Which solvable potential comes closest to the attractive Hellmann potential?

In the continuum in three dimensions, H = −½∇² + V(r) in atomic units, with V(r) = −(1 + 10e^(−2r))/r. With n radial nodes, bound the levels (n = 0, ℓ = 3), (n = 1, ℓ = 2), (n = 0, ℓ = 4) and (n = 0, ℓ = 6) by pointwise comparison with solvable potentials. Errors, in brackets, are relative to the binding energy.

Bounds are rounded outwards (lower ones down, upper ones up). Errors and the gap come from the printed numbers; errors marked "under" are worst cases, rounded up.

Let U be V plus the centrifugal term. If U − W ≥ c everywhere, min–max puts each level above c plus W's level, and U − W ≤ c puts it below. Each c is proved in interval arithmetic, for rounded parameters. Only some of the forms tried are listed. On each side the last is the best, leaving aside any that barely improves on a simpler one. Errors are measured from the middle of the node count's interval.

For n = 0, ℓ = 3, U = −(1 + 10e^(−2r))/r + 6/r², and a validated node count gives −0.03125166 < E < −0.03125165.
- The Kratzer form, W = ½[s(s − 1)/r² − b/r], has the level ½[−b²/(2n + 2s)²]. With s = 3.38 and b = 1.48: W = 4.0222/r² − 0.74/r and U − W ≥ −0.00855, tightest at r ≈ 15. Adding ½[−(1.48/6.76)²] ≈ −0.02397 gives E ≥ −0.0326 (4.3%).
- The Pöschl–Teller form, W = ½[α²s(s − 1)/sinh²(αr) − α²b(b + 1) sech²(αr)], has the level ½[−α²(b − s − 2n)²] if b > s + 2n. With α = 0.063, s = 2.69 and b = 4.65: W = 0.00902173545/sinh²(0.063r) − 0.05213777625 sech²(0.063r) and U − W ≥ −0.024082, tightest at r ≈ 10 and 21. Adding ½[−(0.063·1.96)²] ≈ −0.007624 gives E ≥ −0.03171 (1.5%).
- The oscillator form, W = ½[s(s − 1)/r² + b²r²], has the level ½[b(4n + 2s + 1)]. With s = 4 and b = 0.0111: W = 6/r² + 0.000061605r² and U − W ≤ −0.07464, tightest at r ≈ 20. Adding ½[0.0111·9] ≈ 0.04995 gives E ≤ −0.0246 (21%).
- Pöschl–Teller, with α = 0.045, s = 4 and b = 9.16: W = 0.01215/sinh²(0.045r) − 0.09422892 sech²(0.045r) and U − W ≤ 0.00002, tightest at r ≈ 18 and ∞. Adding ½[−(0.045·5.16)²] ≈ −0.02696 gives E ≤ −0.0269 (14%).
- Coulomb, with s = 4 and b = 2: W = 6/r² − 1/r and U − W ≤ 0, tightest at r = ∞. Adding ½[−(2/8)²] ≈ −0.03125000 gives E ≤ −0.0312500 (0.0053%).
- From above, the search found no gain from moving s away from 4 in the Coulomb form.
The gap is 1.5%. This is how far the two best curves lie from U:
r | 7.9 | 12 | 17 | 24 | 32
probability inside r | 2% | 15% | 48% | 85% | 98%
Pöschl–Teller, below | 0.001171 | 0.000190 | 0.000192 | 0.000113 | 0.001600
Coulomb, above | 2×10⁻⁷ | 3×10⁻¹¹ | under 10⁻¹² | under 10⁻¹² | under 10⁻¹²

For n = 1, ℓ = 2, U = −(1 + 10e^(−2r))/r + 3/r², and a validated node count gives −0.031463 < E < −0.031462.
- Kratzer, with s = 2.01 and b = 1.43: W = 1.01505/r² − 0.715/r and U − W ≥ −0.01024, tightest at r ≈ 0.54 and 14. Adding ½[−(1.43/6.02)²] ≈ −0.02821 gives E ≥ −0.0385 (22%).
- Pöschl–Teller, with α = 0.076, s = 1.72 and b = 5.03: W = 0.0035764992/sinh²(0.076r) − 0.0875956392 sech²(0.076r) and U − W ≥ −0.02828, tightest at r ≈ 5.5 and 22. Adding ½[−(0.076·1.31)²] ≈ −0.00496 gives E ≥ −0.0333 (5.8%).
- Oscillator, with s = 3 and b = 0.00609: W = 3/r² + 0.00001854405r² and U − W ≤ −0.05002, tightest at r ≈ 30. Adding ½[0.00609·11] ≈ 0.03350 gives E ≤ −0.0165 (48%).
- Pöschl–Teller, with α = 0.035, s = 3 and b = 10.7: W = 0.003675/sinh²(0.035r) − 0.076678875 sech²(0.035r) and U − W ≤ 0.00023, tightest at r ≈ 22 and ∞. Adding ½[−(0.035·5.7)²] ≈ −0.01990 gives E ≤ −0.0196 (38%).
- Coulomb, with s = 3 and b = 2: W = 3/r² − 1/r and U − W ≤ 0, tightest at r = ∞. Adding ½[−(2/8)²] ≈ −0.031250 gives E ≤ −0.03125 (0.68%).

For n = 0, ℓ = 4, U = −(1 + 10e^(−2r))/r + 10/r², and a validated node count gives −0.0200000067 < E < −0.0200000066.
- Kratzer, with s = 4.55 and b = 1.69: W = 8.07625/r² − 0.845/r and U − W ≥ −0.003123, tightest at r ≈ 25. Adding ½[−(1.69/9.1)²] ≈ −0.017245 gives E ≥ −0.02037 (1.8%).
- Pöschl–Teller, with α = 0.039, s = 3.32 and b = 5.94: W = 0.0058576752/sinh²(0.039r) − 0.0313505478 sech²(0.039r) and U − W ≥ −0.014965, tightest at r ≈ 17 and 33. Adding ½[−(0.039·2.62)²] ≈ −0.005220 gives E ≥ −0.02019 (0.95%).
- Oscillator, with s = 5 and b = 0.00611: W = 10/r² + 0.00001866605r² and U − W ≤ −0.05013, tightest at r ≈ 30. Adding ½[0.00611·11] ≈ 0.03361 gives E ≤ −0.0165 (18%).
- Pöschl–Teller, with α = 0.029, s = 5 and b = 11.5: W = 0.00841/sinh²(0.029r) − 0.060446875 sech²(0.029r) and U − W ≤ 0.00003, tightest at r ≈ 28 and ∞. Adding ½[−(0.029·6.5)²] ≈ −0.01777 gives E ≤ −0.0177 (12%).
- Coulomb, with s = 5 and b = 2: W = 10/r² − 1/r and U − W ≤ 0, tightest at r = ∞. Adding ½[−(2/10)²] ≈ −0.02000000000 gives E ≤ −0.0200000000 (0.000033%).

For n = 0, ℓ = 6, U = −(1 + 10e^(−2r))/r + 21/r², and a validated node count gives −0.0102040817 < E < −0.0102040816.
- Kratzer, with s = 6.7 and b = 1.84: W = 19.095/r² − 0.92/r and U − W ≥ −0.0008399, tightest at r ≈ 48. Adding ½[−(1.84/13.4)²] ≈ −0.0094275 gives E ≥ −0.010268 (0.63%).
- Pöschl–Teller, with α = 0.02, s = 4.7 and b = 8.32: W = 0.003478/sinh²(0.02r) − 0.01550848 sech²(0.02r) and U − W ≥ −0.0076307, tightest at r ≈ 35 and 62. Adding ½[−(0.02·3.62)²] ≈ −0.0026209 gives E ≥ −0.010252 (0.47%).
- Oscillator, with s = 7 and b = 0.00242: W = 21/r² + 0.0000029282r² and U − W ≤ −0.02703, tightest at r ≈ 56. Adding ½[0.00242·15] ≈ 0.01815 gives E ≤ −0.0088 (14%).
- Pöschl–Teller, with α = 0.015, s = 7 and b = 16.2: W = 0.004725/sinh²(0.015r) − 0.031347 sech²(0.015r) and U − W ≤ 0.000168, tightest at r ≈ 53. Adding ½[−(0.015·9.2)²] ≈ −0.009522 gives E ≤ −0.00935 (8.4%).
- Coulomb, with s = 7 and b = 2: W = 21/r² − 1/r and U − W ≤ 0, tightest at r = ∞. Adding ½[−(2/14)²] ≈ −0.010204081633 gives E ≤ −0.01020408163 (under 7×10⁻⁷%).

By these comparisons, the step from (n = 1, ℓ = 2) up to (n = 0, ℓ = 3) is between −0.0005 and 0.0021, which leaves their order open.